Deep tunnelling of CD₃ in ethyl hypofluorite

The CD₃ group of ethyl hypofluorite (SMILES CCOF), with the dihedral F–O–C–C near 180°, turns about its C–C bond. In cm⁻¹, on 2π-periodic functions,

H = −3.68 d²/dφ² + V, V = 953(1 − cos 3φ)/2 − 10(1 − cos 6φ)/2.

V was fitted to MP2/def2-TZVPP energies along a relaxed scan, and F = 3.68 comes from the reduced moment of inertia; the rounded numbers define H.

The ground state, of energy E₀, has period 2π/3. The lowest level whose state gains a phase exp(2πi/3) over that angle lies higher by δ. Bound δ without subtracting two energies. All claims are about this model, not about experiment.

Bounds on E₀, δ and the integrals M and R are rounded outwards (lower ones down, upper ones up), but the tabulated q± and ψ± to the nearest. Ratios, percentages and bounds on δ come from the printed numbers.

Put θ = 3φ, let ψ be the ground state, and write M = ∫ψ² dθ and R = ∫ψ⁻² dθ over one period. Write the other state as fψ, with f(θ + 2π) = exp(2πi/3)f(θ). Then δ = min 33.12∫ψ²|f′|²/∫ψ²|f|². Over any period f changes by √3|f|, so by Cauchy–Schwarz 3|f|² ≤ R∫ψ²|f′|², and δ ≥ 99.36/(MR). Since 4·10 < 953, V rises all the way from θ = 0 to π, and ψ falls. Now try f = 1 + (exp(2πi/3) − 1)t, with t(θ) = R⁻¹∫₀^θ ψ⁻². It has |f|² = 1 − 3t(1 − t), and ψ²t ≤ θ/R up to π, so ∫ψ²|f|² ≥ M − 3π²/R and δ ≤ 99.36/(MR − 3π²).

A rough E₀ is enough. With c = cos θ, exp(2.5c) has local energy 259.5 − 393.7c + 217c² ≥ 80.9, which is Barta's lower bound. The state cos^10(θ/2) has ⟨c⟩ = 10/11 and energy 33.12·10²/76 + 953/22 − 10·21/(11·12) ≈ 43.58 + 43.32 − 1.59. So 80.9 ≤ E₀ ≤ 85.4.

Start at the barrier top with ψ = 1, ψ′ = 0, and follow ψ″ = qψ, q = (V − E₀)/33.12, into the well. By Sturm's comparison a larger q makes ψ larger. On 6 steps of 30°, use q₊ = (max V − 80.9)/33.12 or q₋ = (min V − 85.4)/33.12, with values of ψ± at each step's end:

θ | V | q₋ | q₊ | ψ₋ | ψ₊
180° to 150° | 953.0 to 886.7 | 24.19 | 26.33 | 6.61 | 7.38
150° to 120° | 886.7 to 707.3 | 18.78 | 24.33 | 67.7 | 99.1
120° to 90° | 707.3 to 466.5 | 11.51 | 18.91 | 454 | 1030
90° to 60° | 466.5 to 230.8 | 4.389 | 11.64 | 1740 | 6970
60° to 30° | 230.8 to 61.3 | −0.7265 | 4.524 | 3520 | 27100
30° to 0° | 61.3 to 0.0 | −2.579 | −0.5906 | held | 55800

The first entries are cosh(4.919π/6) and cosh(5.131π/6). ψ₋ is held constant from the step on which it would turn down, since the true ψ keeps rising. Integrating exactly, M ≤ 2∫ψ₊² ≤ 2.22×10⁹ and R ≤ 2∫ψ₋⁻² ≤ 0.407, which already proves δ ≥ 1.09×10⁻⁷ cm⁻¹. The table refines the steps, and its starred rows use 85.079 ≤ E₀ ≤ 85.083, from 11 plane waves and a Schur complement.

steps | M | R | δ | upper/lower | time
6 | [2.19×10⁷, 2.22×10⁹] | [0.389, 0.407] | [1.09×10⁻⁷, 1.17×10⁻⁵] | 110 | 1 ms
20 | [1.26×10⁸, 5.38×10⁸] | [0.3902, 0.3935] | [4.69×10⁻⁷, 2.03×10⁻⁶] | 4.3 | 2 ms
100 | [2.18×10⁸, 3.20×10⁸] | [0.3906, 0.3921] | [7.91×10⁻⁷, 1.17×10⁻⁶] | 1.48 | 10 ms
500 | [2.43×10⁸, 2.88×10⁸] | [0.3907, 0.3919] | [8.80×10⁻⁷, 1.05×10⁻⁶] | 1.19 | 30 ms
2500 | [2.48×10⁸, 2.82×10⁸] | [0.3908, 0.3919] | [8.99×10⁻⁷, 1.03×10⁻⁶] | 1.15 | 200 ms
2500* | [2.508×10⁸, 2.536×10⁸] | [0.391771, 0.391787] | [1.000×10⁻⁶, 1.012×10⁻⁶] | 1.012 | 200 ms
20000* | [2.5198×10⁸, 2.5235×10⁸] | [0.3917780, 0.3917808] | [1.0049×10⁻⁶, 1.0065×10⁻⁶] | 1.0016 | 1.4 s

At 2500 steps the rough E₀ accounts for 91% of ln(upper/lower). In the end E₀ is known to 0.004 cm⁻¹ and δ to 1.6×10⁻⁹, or 0.16% of itself; subtraction would need both levels to 11 digits (uncertified, it gives 1.0057×10⁻⁶). Half a tunnelling period of the CD₃ group in ethyl hypofluorite is about 1.7×10⁻⁵ s. Mathieu's deep-well formula 198.72·√(2/π)·s^(3/4)·exp(−4√s), with s = 953/33.12 ≈ 28.7742 and the term −10(1 − cos 6φ)/2 ignored, gives 9.46×10⁻⁷, or 0.941 times the lower bound.

Gaps and ratios use the printed bounds unless stated. Intermediate decimals and uncertified values are each rounded from full precision. The final bounds are the row with 20000 steps, and the worked staircase is the first row.